Contact wells on a network of wires

(a) A network has the vertices A, B, C, wires of lengths AB = 2, AC = 1 and BC = 1, and no leads. A continuous ψ on it has the energy ∫ψ′² − Σgᵢψ(i)², with g = (1, 1/2, −3) at the vertices. Enclose the lowest energy E₀.
(b) As in (a), with g = (2, 1/2, −3).
(c) As in (a), with g = (3, 1/2, −3).

Bounds are rounded outwards (lower ones down, upper ones up). Gaps and percentages come from the rounded numbers as printed.

(a) At fixed values v on the wells, the least ∫(ψ′² + κ²ψ²) is κv·Mv. A stretch of length L adds coth κL to M's diagonal at both ends and −1/sinh κL between them. So E₀ ≥ −κ² exactly when κM − diag g ≥ 0, and as no off-diagonal entry is positive it is enough that κ(Mv)ᵢ ≥ gᵢvᵢ for one positive v. Rational e^κ makes M rational.

κ = ln(5/2) gives (coth, 1/sinh) = (29/21, 20/21) for L = 1 and (641/609, 200/609) for L = 2. With v = (1, 1, 1),
  (234/203) ln(5/2) ≥ 1, as (Mv)₁ = 494/203 − 200/609 − 20/21 = 234/203
  (234/203) ln(5/2) ≥ 1/2, as (Mv)₂ = −200/609 + 494/203 − 20/21 = 234/203
  (6/7) ln(5/2) ≥ −3, as (Mv)₃ = −20/21 − 20/21 + 58/21 = 6/7
so E₀ ≥ −ln²(5/2) > −0.840.

κ = ln(3/2) gives (coth, 1/sinh) = (13/5, 12/5) for L = 1 and (97/65, 72/65) for L = 2. With v = (18, 13, 6),
  (2916/65) ln(3/2) ≥ 18, as (Mv)₁ = 4788/65 − 72/5 − 72/5 = 2916/65
  (1226/65) ln(3/2) ≥ 13/2, as (Mv)₂ = −1296/65 + 266/5 − 72/5 = 1226/65
  −(216/5) ln(3/2) ≥ −18, as (Mv)₃ = −216/5 − 156/5 + 156/5 = −216/5
so E₀ ≥ −ln²(3/2) > −0.165.

κ = ln(7/5) gives (coth, 1/sinh) = (37/12, 35/12) for L = 1 and (1513/888, 1225/888) for L = 2. Then v = (3, 2, 1) has Mv = (2571/296, 2237/888, −101/12), and κv·Mv = (7713/296 + 2237/444 − 101/12) ln(7/5) < 9 + 2 − 3 = Σgv². So E₀ ≤ −ln²(7/5) < −0.113.

So −0.165 ≤ E₀ ≤ −0.113, a gap of 39% of |E₀|. Numerically (uncertified) E₀ ≈ −0.1340. On the same scale the lower bounds −0.840 and −0.165 miss it by 527% and 23%, and the upper by 16%.

(b) κ = ln 4 gives (coth, 1/sinh) = (17/15, 8/15) for L = 1 and (257/255, 32/255) for L = 2. With v = (1, 1, 1),
  (126/85) ln 4 ≥ 2, as (Mv)₁ = 182/85 − 32/255 − 8/15 = 126/85
  (126/85) ln 4 ≥ 1/2, as (Mv)₂ = −32/255 + 182/85 − 8/15 = 126/85
  (6/5) ln 4 ≥ −3, as (Mv)₃ = −8/15 − 8/15 + 34/15 = 6/5
so E₀ ≥ −ln²4 > −1.922.

κ = ln(8/3) gives (coth, 1/sinh) = (73/55, 48/55) for L = 1 and (4177/4015, 1152/4015) for L = 2. With v = (8, 3, 2),
  (65584/4015) ln(8/3) ≥ 16, as (Mv)₁ = 76048/4015 − 3456/4015 − 96/55 = 65584/4015
  (12294/4015) ln(8/3) ≥ 3/2, as (Mv)₂ = −9216/4015 + 28518/4015 − 96/55 = 12294/4015
  −(236/55) ln(8/3) ≥ −6, as (Mv)₃ = −384/55 − 144/55 + 292/55 = −236/55
so E₀ ≥ −ln²(8/3) > −0.963.

κ = ln(5/2) gives (coth, 1/sinh) = (29/21, 20/21) for L = 1 and (641/609, 200/609) for L = 2. Then v = (4, 1, 1) has Mv = (1716/203, 34/203, −2), and κv·Mv = (6864/203 + 34/203 − 2) ln(5/2) < 32 + 1/2 − 3 = Σgv². So E₀ ≤ −ln²(5/2) < −0.839.

So −0.963 ≤ E₀ ≤ −0.839, a gap of 14% of |E₀|. Numerically (uncertified) E₀ ≈ −0.8682. On the same scale the lower bounds −1.922 and −0.963 miss it by 121% and 11%, and the upper by 3.4%.

(c) κ = ln 7 gives (coth, 1/sinh) = (25/24, 7/24) for L = 1 and (1201/1200, 49/1200) for L = 2. With v = (1, 1, 1),
  (171/100) ln 7 ≥ 3, as (Mv)₁ = 817/400 − 49/1200 − 7/24 = 171/100
  (171/100) ln 7 ≥ 1/2, as (Mv)₂ = −49/1200 + 817/400 − 7/24 = 171/100
  (3/2) ln 7 ≥ −3, as (Mv)₃ = −7/24 − 7/24 + 25/12 = 3/2
so E₀ ≥ −ln²7 > −3.79.

κ = ln(9/2) gives (coth, 1/sinh) = (85/77, 36/77) for L = 1 and (6577/6545, 648/6545) for L = 2. With v = (5, 1, 1),
  (65302/6545) ln(9/2) ≥ 15, as (Mv)₁ = 13802/1309 − 648/6545 − 36/77 = 65302/6545
  (682/595) ln(9/2) ≥ 1/2, as (Mv)₂ = −648/1309 + 13802/6545 − 36/77 = 682/595
  −(46/77) ln(9/2) ≥ −3, as (Mv)₃ = −180/77 − 36/77 + 170/77 = −46/77
so E₀ ≥ −ln²(9/2) > −2.27.

κ = ln 4 gives (coth, 1/sinh) = (17/15, 8/15) for L = 1 and (257/255, 32/255) for L = 2. Then v = (1, 0, 0) has Mv = (182/85, −32/255, −8/15), and κv·Mv = (182/85) ln 4 < 3 = Σgv². So E₀ ≤ −ln²4 < −1.92.

So −2.27 ≤ E₀ ≤ −1.92, a gap of 16% of |E₀|. Numerically (uncertified) E₀ ≈ −2.147. On the same scale the lower bounds −3.79 and −2.27 miss it by 77% and 5.7%, and the upper by 11%.